A one-dimensional mixture of three Bose gases and two Fermi gases with contact repulsion

Spinless particles fill an infinite line, with ħ = 1, total density 1 and pair potentials λc δ(x − x′). We bound the ground-state energy per particle, E, at λ = 0.02, 0.2, 0.5 and 2.

Species | Density | Mass | c with A | c with B | c with C | c with D | c with E
A (boson) | 0.2 | 1 | 4 | 1 | 4 | 0 | 0
B (boson) | 0.3 | 1 | 1 | 4 | 1 | 0 | 3
C (boson) | 0.2 | 1 | 4 | 1 | 8 | 3 | 0
D (fermion) | 0.2 | 1 | 0 | 0 | 3 | – | 2
E (fermion) | 0.1 | 1 | 0 | 3 | 0 | 2 | –

Bounds on E and e(γ) are rounded outwards (lower ones down, upper ones up). Gaps come from the printed numbers.

A Lieb–Liniger gas of density n, inverse mass μ and coupling g has the energy density μn³e(γ)/2, with γ = g/(μn). Here e rises from γ at weak coupling to π²/3, and is enclosed from its integral equation, at the unrounded γ. The lowest state of any symmetry is bosonic, so this is a lower bound for any set of species that share μ and g. Split H into such pieces, where the μ's of those that hold a species add to at most its 1/mass, and the g's of those that hold a pair to at most its λc. The pieces' energies add to a lower bound. Like fermions never meet, so their coupling counts as ∞.

λ | Piece | n | μ | g | γ | e(γ) ≥ | Energy
0.02 | ABC | 0.7 | 0.33 | 0.02 | 0.0866 | 0.076253 | 0.004316
0.02 | AC | 0.4 | 0.53 | 0.06 | 0.283 | 0.22427 | 0.003804
0.02 | BE | 0.4 | 0.33 | 0.06 | 0.455 | 0.33774 | 0.003567
0.02 | CD | 0.4 | 0.065 | 0.06 | 2.31 | 1.1523 | 0.002397
0.02 | DE | 0.3 | 0.022 | 0.04 | 6.06 | 1.9267 | 0.000572
0.02 | C | 0.2 | 0.075 | 0.02 | 1.33 | 0.79234 | 0.000238
0.02 | D | 0.2 | 0.913 | ∞ | ∞ | 3.2898 | 0.012014
0.02 | E | 0.1 | 0.648 | ∞ | ∞ | 3.2898 | 0.001066
So E ≥ 0.02797.
0.2 | ABC | 0.7 | 0.26 | 0.2 | 1.10 | 0.68663 | 0.03062
0.2 | AC | 0.4 | 0.46 | 0.6 | 3.26 | 1.4183 | 0.02088
0.2 | BE | 0.4 | 0.739 | 0.6 | 2.03 | 1.0605 | 0.02508
0.2 | CD | 0.4 | 0.28 | 0.6 | 5.36 | 1.8257 | 0.01636
0.2 | DE | 0.3 | 0.22 | 0.4 | 6.06 | 1.9267 | 0.00572
0.2 | D | 0.2 | 0.5 | ∞ | ∞ | 3.2898 | 0.00658
0.2 | E | 0.1 | 0.041 | ∞ | ∞ | 3.2898 | 0.00007
So E ≥ 0.1053. Unused coupling: CC 0.2.
0.5 | ABC | 0.7 | 0.31 | 0.5 | 2.30 | 1.151 | 0.0612
0.5 | AC | 0.4 | 0.4 | 1.38 | 8.63 | 2.203 | 0.0282
0.5 | BE | 0.4 | 0.69 | 1.5 | 5.43 | 1.837 | 0.0406
0.5 | CD | 0.4 | 0.29 | 1.5 | 12.9 | 2.482 | 0.0230
0.5 | DE | 0.3 | 0.307 | 1 | 10.9 | 2.367 | 0.0098
0.5 | A | 0.2 | 0.29 | 0.12 | 2.07 | 1.074 | 0.0012
0.5 | D | 0.2 | 0.403 | ∞ | ∞ | 3.289 | 0.0053
0.5 | E | 0.1 | 0.003 | ∞ | ∞ | 3.289 | 5×10⁻⁶
So E ≥ 0.169. Unused coupling: AC 0.12, CC 0.62.
2 | ABC | 0.7 | 0.58 | 2 | 4.93 | 1.7565 | 0.17472
2 | AC | 0.4 | 0.23 | 5 | 54.3 | 3.0608 | 0.02253
2 | BE | 0.4 | 0.42 | 6 | 35.7 | 2.9513 | 0.03967
2 | CD | 0.4 | 0.19 | 6 | 78.9 | 3.1294 | 0.01903
2 | DE | 0.3 | 0.578 | 4 | 23.1 | 2.7895 | 0.02177
2 | A | 0.2 | 0.19 | 1 | 26.3 | 2.8441 | 0.00216
2 | D | 0.2 | 0.232 | ∞ | ∞ | 3.2898 | 0.00305
2 | E | 0.1 | 0.002 | ∞ | ∞ | 3.2898 | 3×10⁻⁶
So E ≥ 0.282. Unused coupling: AC 1, CC 3.

From above, a group of species shares one Lieb–Liniger wavefunction, with μ averaged over its particles and g over its pairs. Groups that overlap are independent, and add the mean field λc n n′ for each two of their species. Separate domains divide the line; n is then the density inside one, and its energy is weighted by its share.

λ | Group | Domain (share) | n | μ | g | γ | e(γ) ≤ | Energy
0.02 | AC | 1 (1) | 0.4 | 1 | 0.1 | 0.250 | 0.20099 | 0.006432
0.02 | B | 1 (1) | 0.3 | 1 | 0.08 | 0.267 | 0.21282 | 0.002873
0.02 | D | 1 (1) | 0.2 | 1 | ∞ | ∞ | 3.2899 | 0.013160
0.02 | E | 1 (1) | 0.1 | 1 | ∞ | ∞ | 3.2899 | 0.001645
Mean field adds 0.007400, so E ≤ 0.03151.
0.2 | AC | 1 (1) | 0.4 | 1 | 1 | 2.50 | 1.212 | 0.03878
0.2 | B | 1 (1) | 0.3 | 1 | 0.8 | 2.67 | 1.261 | 0.01702
0.2 | D | 1 (1) | 0.2 | 1 | ∞ | ∞ | 3.290 | 0.01316
0.2 | E | 1 (1) | 0.1 | 1 | ∞ | ∞ | 3.290 | 0.00165
Mean field adds 0.07400, so E ≤ 0.1447.
0.5 | A | 1 (0.64) | 5/16 | 1 | 2 | 6.40 | 1.972 | 0.0193
0.5 | B | 1 (0.64) | 15/32 | 1 | 2 | 4.27 | 1.638 | 0.0540
0.5 | D | 1 (0.64) | 5/16 | 1 | ∞ | ∞ | 3.290 | 0.0321
0.5 | C | 2 (0.36) | 5/9 | 1 | 4 | 7.20 | 2.065 | 0.0637
0.5 | E | 2 (0.36) | 5/18 | 1 | ∞ | ∞ | 3.290 | 0.0127
Mean field adds 0.0469, so E ≤ 0.229.
2 | AB | 1 (0.67) | 50/67 | 1 | 5.12 | 6.86 | 2.027 | 0.2822
2 | D | 1 (0.67) | 20/67 | 1 | ∞ | ∞ | 3.290 | 0.0293
2 | C | 2 (0.33) | 20/33 | 1 | 16 | 26.4 | 2.846 | 0.1045
2 | E | 2 (0.33) | 10/33 | 1 | ∞ | ∞ | 3.290 | 0.0151
So E ≤ 0.432.

Method | λ = 0.02 | λ = 0.2 | λ = 0.5 | λ = 2
E ≥, pieces of one species (0.05 s per λ) | 0.02103 | 0.0467 | 0.061 | 0.077
E ≥, pieces of up to two species (0.1 s) | 0.02700 | 0.0961 | 0.151 | 0.230
E ≥, pieces of up to three species (0.1 s) | 0.02797 | 0.1053 | 0.169 | 0.282
E ≥, pieces of up to four species (0.1 s) | 0.02797 | 0.1053 | 0.169 | 0.282
E ≥, pieces of up to five species (0.1 s) | 0.02797 | 0.1053 | 0.169 | 0.282
E ≤, all independent | 0.03164 | 0.1528 | 0.327 | 1.138
E ≤, one group | 1.64494 | 1.6450 | 1.645 | 1.645
E ≤, all apart | 0.16519 | 0.5084 | 0.788 | 1.261
E ≤, best grouping | 0.03151 | 0.1447 | 0.229 | 0.432
best gap/upper bound | 11% | 27% | 26% | 35%